Checking a proposed bound for eight Majorana fermions with ten couplings

The γᵢ are Hermitian, with γᵢγⱼ + γⱼγᵢ = 2δᵢⱼ, and act on 16 states, of both fermion parities. A string is a Hermitian product such as iγ₁γ₂, and squares to 1. A bound on the lowest eigenvalue E₀ is claimed by adding the numbered lines. Is the proof sound, and is the claim true?
  (a) H = iγ₃γ₇ + iγ₃γ₈ + γ₁γ₂γ₃γ₄ + γ₁γ₄γ₅γ₆ + γ₁γ₅γ₆γ₇ + γ₂γ₃γ₄γ₆ + γ₂γ₃γ₅γ₆ + γ₂γ₄γ₅γ₇ − γ₂γ₄γ₆γ₈ − γ₂γ₄γ₇γ₈
    (1) γ₁γ₂γ₃γ₄ + γ₁γ₄γ₅γ₆ + γ₂γ₃γ₅γ₆ ≥ −1, as the strings commute, and their product keeps the three terms from all being negative
    (2) γ₂γ₃γ₄γ₆ + iγ₃γ₇ + γ₁γ₅γ₆γ₇ ≥ −√3, as these anticommute
    (3) γ₂γ₄γ₅γ₇ ≥ −1
    (4) iγ₃γ₈ − γ₂γ₄γ₆γ₈ − γ₂γ₄γ₇γ₈ ≥ −√3, as these anticommute
    Claim: E₀ ≥ −2 − 2√3
  (b) H = iγ₃γ₇ + iγ₃γ₈ + γ₁γ₂γ₃γ₄ + γ₁γ₄γ₅γ₆ + γ₁γ₅γ₆γ₇ − γ₂γ₃γ₄γ₆ + γ₂γ₃γ₅γ₆ − γ₂γ₄γ₅γ₇ − γ₂γ₄γ₆γ₈ + γ₂γ₄γ₇γ₈
    (1) γ₁γ₂γ₃γ₄ + γ₁γ₄γ₅γ₆ + γ₂γ₃γ₅γ₆ ≥ −1, as one term is frustrated
    (2) −γ₂γ₃γ₄γ₆ + iγ₃γ₇ + γ₁γ₅γ₆γ₇ ≥ −√3, as these anticommute
    (3) −γ₂γ₄γ₅γ₇ ≥ −1
    (4) iγ₃γ₈ − γ₂γ₄γ₆γ₈ + γ₂γ₄γ₇γ₈ ≥ −√3, as these anticommute
    Claim: E₀ ≥ −2 − 2√3
  (c) H = −2iγ₃γ₇ + 4iγ₃γ₈ − γ₁γ₂γ₃γ₄ + 4γ₁γ₄γ₅γ₆ + 4γ₁γ₅γ₆γ₇ − γ₂γ₃γ₄γ₆ + 2γ₂γ₃γ₅γ₆ − 4γ₂γ₄γ₅γ₇ − 3γ₂γ₄γ₆γ₈ + 4γ₂γ₄γ₇γ₈
    (1) −γ₁γ₂γ₃γ₄ + 4γ₁γ₄γ₅γ₆ + 2γ₂γ₃γ₅γ₆ ≥ −5, as one term is frustrated
    (2) −γ₂γ₃γ₄γ₆ − 2iγ₃γ₇ ≥ −√5, as these anticommute
    (3) −4γ₂γ₄γ₅γ₇ ≥ −4
    (4) 4γ₁γ₅γ₆γ₇ + 4iγ₃γ₈ − 3γ₂γ₄γ₆γ₈ + 4γ₂γ₄γ₇γ₈ ≥ −√57, as these anticommute
    Claim: E₀ ≥ −9 − √5 − √57

Proved bounds are rounded outwards (lower ones down, upper ones up). Percentages come from the rounded numbers as printed.

(a) Line by line:
(1) (γ₁γ₂γ₃γ₄)(γ₁γ₄γ₅γ₆) = −γ₂γ₃γ₅γ₆, so when the first two terms are negative the third is negative too. The least value is −3, not −1.
(2) (γ₂γ₃γ₄γ₆ + iγ₃γ₇ + γ₁γ₅γ₆γ₇)² = 3, so the minimum is −√3.
(3) (γ₂γ₄γ₅γ₇)² = 1, so the minimum is −1.
(4) (iγ₃γ₈ − γ₂γ₄γ₆γ₈ − γ₂γ₄γ₇γ₈)² = 3, so the minimum is −√3.
The left sides add up to H. With line (1) corrected, the argument proves only E₀ ≥ −3 − √3 − 1 − √3 = −4 − 2√3 ≥ −7.4642, against the claimed −2 − 2√3 ≈ −5.4641.

For an upper bound, start from the state with γ₁γ₂γ₃γ₄ = γ₁γ₄γ₅γ₆ = γ₂γ₄γ₅γ₇ = −1, γ₂γ₄γ₆γ₈ = 1. With c = cos θ and s = sin θ, U = exp(iθG/2) has U†PU = cP + i·sPG if P anticommutes with G. Apply U in turn for
  G = iγ₁γ₆, c₁ = 24/25, s₁ = −7/25
  G = γ₂γ₃γ₄γ₆, c₂ = 24/25, s₂ = −7/25
  G = iγ₄γ₇, c₃ = 24/25, s₃ = 7/25
  G = γ₁γ₂γ₄γ₇, c₄ = 24/25, s₄ = 7/25
Only products of the fixed strings have nonzero means in the starting state, so ⟨iγ₃γ₇⟩ = −c₁c₂c₃s₄ = −96768/390625, ⟨iγ₃γ₈⟩ = c₁s₂ = −168/625, ⟨γ₁γ₂γ₃γ₄⟩ = −c₁c₂c₃c₄ = −331776/390625, ⟨γ₁γ₄γ₅γ₆⟩ = −c₃ = −24/25, ⟨γ₁γ₅γ₆γ₇⟩ = −s₃ = −7/25, ⟨γ₂γ₃γ₄γ₆⟩ = s₁c₃ = −168/625, ⟨γ₂γ₃γ₅γ₆⟩ = −c₁c₂c₄ = −13824/15625, ⟨γ₂γ₄γ₅γ₇⟩ = −c₄ = −24/25, ⟨γ₂γ₄γ₆γ₈⟩ = c₁c₂c₃ = 13824/15625, ⟨γ₂γ₄γ₇γ₈⟩ = 0. This gives ⟨H⟩ = −96768/390625 − 168/625 − 331776/390625 − 24/25 − 7/25 − 168/625 − 13824/15625 − 24/25 − 13824/15625 ≤ −5.6041. That is below the claimed bound, so the claim is false.

Hence −7.4642 ≤ E₀ ≤ −5.6041, a gap of 33% of the trial energy's depth below the spectrum's mean (at 0). Numerically (uncertified) E₀ ≈ −5.7484, so the lower bound has 92% of the slack.

(b) Line by line:
(1) (γ₁γ₂γ₃γ₄)(γ₁γ₄γ₅γ₆) = −γ₂γ₃γ₅γ₆, so when the first two terms are negative the third is negative too. The least value is −3, not −1.
(2) (−γ₂γ₃γ₄γ₆ + iγ₃γ₇ + γ₁γ₅γ₆γ₇)² = 3, so the minimum is −√3.
(3) (−γ₂γ₄γ₅γ₇)² = 1, so the minimum is −1.
(4) (iγ₃γ₈ − γ₂γ₄γ₆γ₈ + γ₂γ₄γ₇γ₈)² = 3, so the minimum is −√3.
The left sides add up to H. With line (1) corrected, the argument proves only E₀ ≥ −3 − √3 − 1 − √3 = −4 − 2√3 ≥ −7.4642, against the claimed −2 − 2√3 ≈ −5.4641.

For an upper bound, start from the state with γ₂γ₃γ₅γ₆ = γ₁γ₄γ₅γ₆ = −1, γ₂γ₄γ₅γ₇ = γ₂γ₄γ₆γ₈ = 1. Apply U in turn for
  G = iγ₄γ₅, c₁ = 24/25, s₁ = 7/25
  G = iγ₄γ₇, c₂ = 24/25, s₂ = 7/25
  G = γ₂γ₅γ₆γ₈, c₃ = 24/25, s₃ = −7/25
  G = γ₂γ₃γ₄γ₅, c₄ = 24/25, s₄ = −7/25
Then ⟨iγ₃γ₇⟩ = s₄ = −7/25, ⟨iγ₃γ₈⟩ = c₁s₃c₄ = −4032/15625, ⟨γ₁γ₂γ₃γ₄⟩ = −c₁c₂c₃c₄ = −331776/390625, ⟨γ₁γ₄γ₅γ₆⟩ = −c₂ = −24/25, ⟨γ₁γ₅γ₆γ₇⟩ = −s₂c₄ = −168/625, ⟨γ₂γ₃γ₄γ₆⟩ = s₁c₂c₄ = 4032/15625, ⟨γ₂γ₃γ₅γ₆⟩ = −c₁c₃c₄ = −13824/15625, ⟨γ₂γ₄γ₅γ₇⟩ = c₄ = 24/25, ⟨γ₂γ₄γ₆γ₈⟩ = c₁c₂c₃ = 13824/15625, ⟨γ₂γ₄γ₇γ₈⟩ = 0. This gives ⟨H⟩ = −7/25 − 4032/15625 − 331776/390625 − 24/25 − 168/625 − 4032/15625 − 13824/15625 − 24/25 − 13824/15625 ≤ −5.6037. That is below the claimed bound, so the claim is false.

Hence −7.4642 ≤ E₀ ≤ −5.6037, a gap of 33% of the trial energy's depth below the spectrum's mean (at 0). Numerically E₀ ≈ −5.7365, so the lower bound has 93% of the slack.

(c) Line by line:
(1) (−γ₁γ₂γ₃γ₄)(γ₁γ₄γ₅γ₆) = γ₂γ₃γ₅γ₆, so when the first two terms are negative the third is positive. The cheapest term to give up leaves −5.
(2) (−γ₂γ₃γ₄γ₆ − 2iγ₃γ₇)² = 5, so the minimum is −√5.
(3) (−4γ₂γ₄γ₅γ₇)² = 16, so the minimum is −4.
(4) γ₁γ₅γ₆γ₇ and iγ₃γ₈ commute, and leave the cross term 2(4γ₁γ₅γ₆γ₇)(4iγ₃γ₈) = −32iγ₁γ₃γ₅γ₆γ₇γ₈. The square is 57 − 32iγ₁γ₃γ₅γ₆γ₇γ₈, so the minimum is −√89, not −√57.
The left sides add up to H. With line (4) corrected, the argument proves only E₀ ≥ −5 − √5 − 4 − √89 = −9 − √5 − √89 ≥ −20.6701, against the claimed −9 − √5 − √57 ≈ −18.7859.

For an upper bound, start from the state with γ₂γ₃γ₅γ₆ = γ₁γ₄γ₅γ₆ = −1, γ₂γ₄γ₅γ₇ = γ₂γ₄γ₆γ₈ = 1. Apply U in turn for
  G = γ₂γ₃γ₄γ₆, c₁ = 21/29, s₁ = −20/29
  G = iγ₄γ₇, c₂ = 4/5, s₂ = 3/5
  G = iγ₅γ₈, c₃ = 24/25, s₃ = 7/25
  G = γ₂γ₃γ₄γ₅, c₄ = 40/41, s₄ = 9/41
Then ⟨iγ₃γ₇⟩ = c₃s₄ = 216/1025, ⟨iγ₃γ₈⟩ = s₁c₃c₄ = −768/1189, ⟨γ₁γ₂γ₃γ₄⟩ = −c₁c₂c₄ = −672/1189, ⟨γ₁γ₄γ₅γ₆⟩ = −c₂c₃ = −96/125, ⟨γ₁γ₅γ₆γ₇⟩ = −s₂c₃c₄ = −576/1025, ⟨γ₂γ₃γ₄γ₆⟩ = 0, ⟨γ₂γ₃γ₅γ₆⟩ = −c₁c₃c₄ = −4032/5945, ⟨γ₂γ₄γ₅γ₇⟩ = c₃c₄ = 192/205, ⟨γ₂γ₄γ₆γ₈⟩ = c₁c₂c₃ = 2016/3625, ⟨γ₂γ₄γ₇γ₈⟩ = −s₃ = −7/25. This gives ⟨H⟩ = −2·(216/1025) + 4·(−768/1189) + 672/1189 + 4·(−96/125) + 4·(−576/1025) + 2·(−4032/5945) − 4·(192/205) − 3·(2016/3625) + 4·(−7/25) ≤ −15.6509. That does not contradict the claim.

On any set of mutually anticommuting strings P, Σ⟨P⟩² ≤ 1, because the operator Σ⟨P⟩P has the mean Σ⟨P⟩² and squares to that same number. These inequalities can be added with weights. The weighted sets
  1 × {iγ₃γ₇, γ₁γ₂γ₃γ₄, γ₁γ₅γ₆γ₇, γ₂γ₃γ₄γ₆}
  2 × {iγ₃γ₈, γ₂γ₃γ₄γ₆, γ₂γ₄γ₆γ₈}
  4 × {γ₁γ₄γ₅γ₆, γ₁γ₅γ₆γ₇, γ₂γ₄γ₇γ₈}
  3 × {iγ₃γ₇, γ₂γ₄γ₅γ₇, γ₂γ₄γ₇γ₈}
  2 × {iγ₃γ₇, iγ₃γ₈, γ₂γ₃γ₅γ₆, γ₂γ₄γ₇γ₈}
  1 × {iγ₃γ₈, γ₂γ₄γ₆γ₈, γ₂γ₄γ₇γ₈}
add up to 6⟨iγ₃γ₇⟩² + 5⟨iγ₃γ₈⟩² + ⟨γ₁γ₂γ₃γ₄⟩² + 4⟨γ₁γ₄γ₅γ₆⟩² + 5⟨γ₁γ₅γ₆γ₇⟩² + 3⟨γ₂γ₃γ₄γ₆⟩² + 2⟨γ₂γ₃γ₅γ₆⟩² + 3⟨γ₂γ₄γ₅γ₇⟩² + 3⟨γ₂γ₄γ₆γ₈⟩² + 10⟨γ₂γ₄γ₇γ₈⟩² ≤ 13. By Cauchy–Schwarz, with each squared coupling divided by its coefficient in that sum,
  ⟨H⟩² ≤ 13·(4/6 + 16/5 + 1 + 16/4 + 16/5 + 1/3 + 4/2 + 16/3 + 9/3 + 16/10) = 949/3,
so E₀ ≥ −17.7858. The claim is true, though its proof was not sound.

Hence −17.7858 ≤ E₀ ≤ −15.6509, a gap of 14% of the trial energy's depth below the spectrum's mean (at 0). Numerically E₀ ≈ −15.8569, so the lower bound has 90% of the slack.